Choosing moments to bound the energy of a seven-site cluster with eight bonds in the Hubbard model

The seven sites have one orbital each, and the eight bonds are 1–2–…–7, 1–3 and 2–6. The Hamiltonian is H = −Σ tᵢⱼhᵢⱼ + U Σ nᵢ↑nᵢ↓, where hᵢⱼ = Σσ (c†ᵢσ cⱼσ + h.c.) hops along a bond. The hopping tᵢⱼ is 0.5 on 1–2, and 1 on the other bonds, with U = 3.

E₀ is the lowest energy of this finite lattice model with five electrons. Which of 12 families of constraints raise a lower bound on it most cheaply?

Bounds are rounded outwards (lower ones down, upper ones up), and in the table of candidates, shares between 1.5% and 2% are rounded down. Unless stated otherwise, gaps and percentages come from the printed numbers.

The one-electron levels are −2.314, −1.269, −0.812, 0.233, 0.553, 1.742 and 1.866, so five free electrons leave an open shell, with one in the orbital at −0.812, at a total of −7.98. With the interaction, the best determinant found gives E₀ ≤ −5.494, and a Lanczos vector of spin 1/2 over 735 determinants gives E₀ ≤ −6.117. Their difference, 0.623, serves as the correlation energy.

A ground state chosen with total Sᶻ = ½ makes the matrix ⟨A†B⟩ positive semidefinite for A, B in any list of operators, and has ⟨A†(Σnᵢ − 5)⟩ = ⟨A†(Sᶻ − ½)⟩ = 0, so the least ⟨H⟩ under these conditions is a lower bound. The first list has 1, cᵢσ, nᵢ, nᵢ↑nᵢ↓, cᵢ↑cᵢ↓, the spins Sᵢ and their adjoints. Operators that lead to an impossible sector are set to annihilate the state. There are 294 unknown moments, and the bound is −7.978, which up to rounding is no better than dropping the interaction. No state has the optimal moments found. They make site 6 empty, single and double with probabilities p₀ = 0.004, p₁ = 0.996 and p₂ = 0.000, for which Cauchy–Schwarz limits √(⟨h₂₆⟩² + ⟨h₅₆⟩² + ⟨h₆₇⟩²) to √(8p₁)(√p₀ + √p₂) = 0.18, yet they have √(0.750² + 1.118² + 1.363²) = 1.92.

At site 2 the equations of motion are
  [c₂↑, H] = −0.5c₁↑ − c₃↑ − c₆↑ + 3n₂↓c₂↑,
  [n₂↓c₂↑, H] = 3n₂↓c₂↑ − 0.5(n₂↓c₁↑ − S⁻₂c₁↓ + c†₁↓c₂↑c₂↓) − (n₂↓c₃↑ − S⁻₂c₃↓ + c†₃↓c₂↑c₂↓) − (n₂↓c₆↑ − S⁻₂c₆↓ + c†₆↓c₂↑c₂↓).
They suggest some of these 12 candidates, each taken together with adjoints, spin-rotated images and i ↔ j:
- Hubbard operators: nᵢ↓cᵢ↑ on the 7 sites
- hops: Σσ c†ᵢσ cⱼσ on the 8 bonds
- spin-flip hops: c†ᵢ↑cⱼ↓ on the 8 bonds
- spin-dressed electrons: Sᶻᵢcⱼ↑ + S⁻ᵢcⱼ↓ on the 8 bonds
- charge-dressed electrons: nᵢcⱼ↑ on the 8 bonds
- pair-dressed holes: c†ⱼ↓cᵢ↑cᵢ↓ on the 8 bonds
- spin-3/2 operators: S⁺ᵢcⱼ↓ on the 8 bonds
- spin-dressed Hubbard operators: Sᶻᵢ(nⱼ↓ − ½)cⱼ↑ + S⁻ᵢ(nⱼ↑ − ½)cⱼ↓ on the 8 bonds
- distant charge dressings: nᵢcₖ↑ on the 9 pairs i, k two bonds apart
- distant hops: c†ᵢσ cₖσ′ on the 9 pairs i, k two bonds apart
- two-site density matrices: ρ ⪰ 0 on the 8 bonds
- three-site density matrices: ρ ⪰ 0 on the 10 connected triples

Each round tries every candidate left. The table gives the share of the remaining gap that it closes, and in brackets the moments that it adds. Of those that close at least 2% and a third of the round's largest share, the best per added moment is kept. A row ends when its family is kept, and too large means over 3500 moments. Nothing tried in round 6 reaches 2%, so we stop there. Figures for sets whose bounds aren't printed use unrounded values.

candidate | round 1 | round 2 | round 3 | round 4 | round 5 | round 6
Hubbard operators | 77% (126) | 70% (78)
hops | 22% (208) | 19% (176) | 1.5% (176) | 0.4% (149) | 0.5% (149) | 0.1% (89)
spin-flip hops | 6% (385) | 9% (353) | 0.2% (353) | 1.5% (305) | 1% (305) | 1% (191)
spin-dressed electrons | 0% (438) | 28% (390) | 58% (544)
charge-dressed electrons | 23% (406) | 19% (358) | 28% (506) | 26% (792) | 23% (1096) | too large
pair-dressed holes | 48% (368) | 35% (336) | 20% (496) | 24% (800) | 18% (1080) | too large
spin-3/2 operators | <0.1% (634) | 4% (594) | 5% (748) | 23% (848) | 23% (1083) | too large
spin-dressed Hubbard operators | <0.1% (489) | 18% (441) | 21% (544) | 31% (764)
distant charge dressings | 0.1% (488) | 1.7% (488) | 12% (590) | 7% (1011) | 9% (1297) | too large
distant hops | 1% (732) | 4% (732) | 0% (696) | 1% (603) | 0.3% (603) | 0% (576)
two-site density matrices | 42% (48)
three-site density matrices | 71% (1752) | 50% (1704) | 37% (1650) | 31% (1386) | 28% (1158)

round | added | moments | largest block | seconds for the kept set | E₀ ≥ | gap/correlation energy
1 | two-site density matrices | 342 | 20 | 0.2 | −7.201 | 174%
2 | Hubbard operators | 420 | 20 | 0.3 | −6.441 | 52%
3 | spin-dressed electrons | 964 | 30 | 0.9 | −6.254 | 22%
4 | spin-dressed Hubbard operators | 1728 | 46 | 3.2 | −6.211 | 15%
5 | three-site density matrices | 2886 | 46 | 15 | −6.185 | 11%

The spin-dressed electrons work together with the two-site density matrices: they raise the bound by under 0.001 in round 1, but by 0.303 in round 2. Once the Hubbard operators are in, the gain from three-site density matrices falls from 0.538 to 0.119. Leaving one family out of the final set multiplies its gap by 1.00 (two-site density matrices), 2.8 (Hubbard operators), 2.3 (spin-dressed electrons), 1.40 (spin-dressed Hubbard operators) and 1.38 (three-site density matrices).

Here are some uncertified moments of the optima found, beside the trial state's. Some spin correlations are left out.

moment | round 1 | round 2 | round 5 | trial state
⟨n₁⟩ | 0.594 | 0.618 | 0.658 | 0.655
⟨n₂⟩ | 0.762 | 0.679 | 0.659 | 0.662
⟨n₃⟩ | 0.776 | 0.741 | 0.770 | 0.783
⟨n₄⟩ | 0.783 | 0.709 | 0.704 | 0.701
⟨n₅⟩ | 0.779 | 0.724 | 0.691 | 0.674
⟨n₁↑n₁↓⟩ | 0.018 | 0.025 | 0.038 | 0.042
⟨n₂↑n₂↓⟩ | 0.010 | 0.036 | 0.046 | 0.051
⟨n₃↑n₃↓⟩ | 0.038 | 0.062 | 0.088 | 0.093
⟨n₄↑n₄↓⟩ | 0.020 | 0.027 | 0.030 | 0.030
⟨n₅↑n₅↓⟩ | 0.025 | 0.033 | 0.043 | 0.045
⟨h₁₂⟩ | 0.927 | 0.973 | 0.931 | 0.960
⟨h₁₃⟩ | 1.116 | 1.158 | 1.215 | 1.251
⟨h₂₃⟩ | 0.968 | 0.949 | 1.015 | 1.033
⟨h₂₆⟩ | 1.004 | 0.783 | 0.733 | 0.700
⟨h₃₄⟩ | 0.996 | 0.817 | 0.757 | 0.717
⟨S₁·S₂⟩ | – | – | −0.135 | −0.137
⟨S₁·S₃⟩ | – | – | −0.220 | −0.234
⟨S₂·S₃⟩ | – | – | −0.139 | −0.141
⟨S₂·S₆⟩ | – | – | −0.067 | −0.060

The mean occupations per one-electron orbital, each rounded on its own, are:

level | round 1 | round 2 | round 5 | trial state
−2.314 | 1.979 | 1.930 | 1.918 | 1.909
−1.269 | 1.737 | 1.611 | 1.802 | 1.847
−0.812 | 1.219 | 1.124 | 1.009 | 0.992
0.233 | 0.016 | 0.262 | 0.117 | 0.093
0.553 | 0.015 | 0.040 | 0.073 | 0.067
1.742 | 0.010 | 0.012 | 0.036 | 0.041
1.866 | 0.026 | 0.021 | 0.045 | 0.051

With the multipliers checked in interval arithmetic, the families kept give −6.185 ≤ E₀ ≤ −6.117. For other values of U, here is the bracket with the first list and Hubbard operators, and the share of it that one more family closes. Families that would need 1800 moments or more in the original model are left out.

U | −8 | −2 | 1 | 2 | 4 | 8 | 16
E₀ ≤ | −19.776 | −10.110 | −7.195 | −6.585 | −5.761 | −4.968 | −4.438
E₀ ≥ | −20.928 | −10.453 | −7.279 | −6.841 | −6.352 | −5.962 | −5.707
hops | 0% | 0% | 0% | 0% | 0% | 0% | 0%
spin-flip hops | 1% | 1% | 0.2% | 1% | 0% | 0% | 0%
spin-dressed electrons | 20% | 29% | 60% | 63% | 65% | 67% | 68%
charge-dressed electrons | 40% | 44% | 43% | 40% | 39% | 42% | 46%
pair-dressed holes | 30% | 31% | 33% | 29% | 18% | 10% | 5%
spin-3/2 operators | 6% | 3% | 11% | 8% | 4% | 2% | 1%
spin-dressed Hubbard operators | 11% | 11% | 25% | 26% | 30% | 39% | 50%
distant charge dressings | 17% | 16% | 22% | 17% | 11% | 7% | 4%
distant hops | 0% | 0% | 0% | 0% | 0% | 0% | 0%
two-site density matrices | 38% | 21% | 24% | 26% | 26% | 34% | 42%